Certifying the spin gap of a C₁₀H₁₀ non-Kekulé diradical with one hexagon in the Pariser–Parr–Pople model

The molecule is C₁₀H₁₀, with the SMILES [CH2]C(=C)c1ccc([CH2])cc1. Its 10 carbons, numbered in that order, have one π orbital each, and the 10 bonds are 1–2–3, 4–5–6–7–8, 9–10, 2–4, 4–10 and 7–9. The Hamiltonian is H = −t Σ hᵢⱼ + U Σ nᵢ↑nᵢ↓ + Σ Vᵢⱼ(nᵢ − 1)(nⱼ − 1), where hᵢⱼ = Σσ (c†ᵢσ cⱼσ + h.c.) hops along a bond. Here t = 2.4 eV and U = 11.26 eV. The geometry is idealized as flat, with bonds of 1.4 Å, regular rings, radial bonds from the rings and 120° angles in the chains; 1–2–4–5 is trans. The last sum has each pair of atoms once. At r Å apart, Vᵢⱼ is Ohno's form U/√(1 + (Ur/14.4)²) rounded to 0.01 eV, which at the shortest distances gives 7.59 eV at 1.40 Å, 5.25 eV at 2.425 Å and 4.68 eV at 2.80 Å.

For 10 π electrons in this finite lattice model, E(S) is the lowest energy with total spin S. Which spin lies lowest, and by how much?

Bounds are rounded outwards (lower ones down, upper ones up). Gaps and ratios come from the rounded numbers.

The Hückel levels are ±5.367, ±4.157, ±2.400 (twice) and 0 (twice) eV, so 10 free electrons leave an open shell, with two in the two orbitals at 0 eV. That level is spanned by |1⟩ − |3⟩ and |1⟩ − |4⟩ + |6⟩ − 2|8⟩ + |9⟩. Atoms 1, 3, 4, 6, 8 and 9 form one sublattice, against four in the other, so Ovchinnikov's rule suggests S = 1. The table has the first four of the six possible spins.

S | multiplets | free electrons | E(S) ≤ (Lanczos vector)
0 | 19,404 | −28.65 | −20.529
1 | 29,700 | −28.65 | −20.656
2 | 12,375 | −23.85 | −17.170
3 | 1,925 | −19.05 | −13.364

The trial states suggest Δ = E(0) − E(1) ≈ 0.127 eV, but a positive lower bound on Δ needs a lower bound on E(0) above −20.656 eV. We minimize ⟨H⟩ over moments for which ⟨A†B⟩ is a positive semidefinite matrix, and verify the dual solution in interval arithmetic. The sector enters as ⟨A†Z⟩ = 0 for Z = Σnᵢ − 10 and the total Sᶻ − S and S⁺, which annihilate a multiplet's top state. Moments are averaged over particle–hole conjugation and the symmetry (1↔3, 5↔10, 6↔9). Rung 0 draws A and B from 1, cᵢσ, nᵢ, nᵢ↑nᵢ↓, cᵢ↑cᵢ↓ and the spins Sᵢ, and each later rung adds a family, all together with adjoints, spin-rotated images and i ↔ j.

rung | added | moments | seconds | E(0) ≥ | E(1) ≥ | Δ ≥ | Δ ≤
0 | – | 129 and 227 | 0.2 | −28.647 | −28.647 | −7.991 | 8.118
1 | nᵢ↓cᵢ↑ on the 10 atoms | 166 and 305 | 0.3 | −24.687 | −24.114 | −4.031 | 3.585
2 | c†c and cc on all 45 pairs (the D, Q and G conditions) | 872 and 2219 | 22 | −20.903 | −20.873 | −0.247 | 0.344
3 | Sᶻᵢcⱼ↑ + S⁻ᵢcⱼ↓ on the 10 bonds | 960 and 2391 | 23 | −20.878 | −20.869 | −0.222 | 0.340
4 | nᵢcⱼ↑ on the 10 bonds | 1114 and 2708 | 29 | −20.853 | −20.858 | −0.197 | 0.329
5 | c†ⱼ↓cᵢ↑cᵢ↓ on the 10 bonds | 1334 and 3157 | 35 | −20.837 | −20.847 | −0.181 | 0.318
6 | Sᶻᵢcₖ↑ + S⁻ᵢcₖ↓ on the 13 pairs i, k two bonds apart | 1705 and 3975 | 58 | −20.808 | −20.829 | −0.152 | 0.300

No rung proves Δ > 0: the last leaves 0.279 eV between the bounds on E(0), which is 2.2 times the expected gap. The differences of each rung's two lower bounds, −0.573, −0.030, −0.009, 0.005, 0.010 and 0.021 eV from rung 1 on, are only estimates, and rungs 1, 2 and 3 have the sign opposite to the trial states'.

Fixing Sᶻ = 0 alone could never prove this order, since the triplet has such a component too. At rung 1 the bound with no condition on the spin is −24.687 eV, against −24.687 eV for S = 0.

Some uncertified moments at rung 6, beside the symmetry-averaged trial states', are:

moment | S = 0, optimum | S = 0, trial | S = 1, optimum | S = 1, trial
⟨Sᶻ₁⟩ | 0.000 | 0.000 | 0.307 | 0.305
⟨Sᶻ₂⟩ | 0.000 | 0.000 | −0.081 | −0.080
⟨Sᶻ₄⟩ | 0.000 | 0.000 | 0.088 | 0.090
⟨Sᶻ₅⟩ | 0.000 | 0.000 | −0.042 | −0.045
⟨Sᶻ₆⟩ | 0.000 | 0.000 | 0.088 | 0.092
⟨Sᶻ₇⟩ | 0.000 | 0.000 | −0.055 | −0.059
⟨Sᶻ₈⟩ | 0.000 | 0.000 | 0.341 | 0.345
⟨h₁₂⟩ | 1.249 | 1.271 | 1.228 | 1.240
⟨h₂₄⟩ | 0.598 | 0.540 | 0.674 | 0.650
⟨h₄₅⟩ | 1.177 | 1.210 | 1.144 | 1.155
⟨h₅₆⟩ | 1.312 | 1.312 | 1.354 | 1.363
⟨h₆₇⟩ | 1.060 | 1.097 | 1.039 | 1.044
⟨h₇₈⟩ | 1.048 | 0.990 | 1.093 | 1.095
electrons per orbital at −4.157 | 1.945 | 1.948 | 1.951 | 1.954
electrons per orbital at −2.400 | 1.906 | 1.915 | 1.911 | 1.917
electrons per orbital at 0.000 | 1.000 | 1.000 | 1.000 | 1.000
electrons per orbital at 2.400 | 0.094 | 0.085 | 0.089 | 0.083

For the plain Hubbard model on the same graph, in units of t, the first rungs give these lower bounds on Δ.

model | E(1) ≤ | E(0) ≤ | difference | rung 1 | rung 2 | rung 3
Hubbard, U = 1t | −9.836 | −9.795 | 0.041 | −0.288 | −0.009 | 0.008
Hubbard, U = 2t | −8.083 | −8.026 | 0.057 | −0.578 | −0.122 | −0.076
Hubbard, U = 4t | −5.560 | −5.490 | 0.070 | −0.996 | −0.391 | −0.234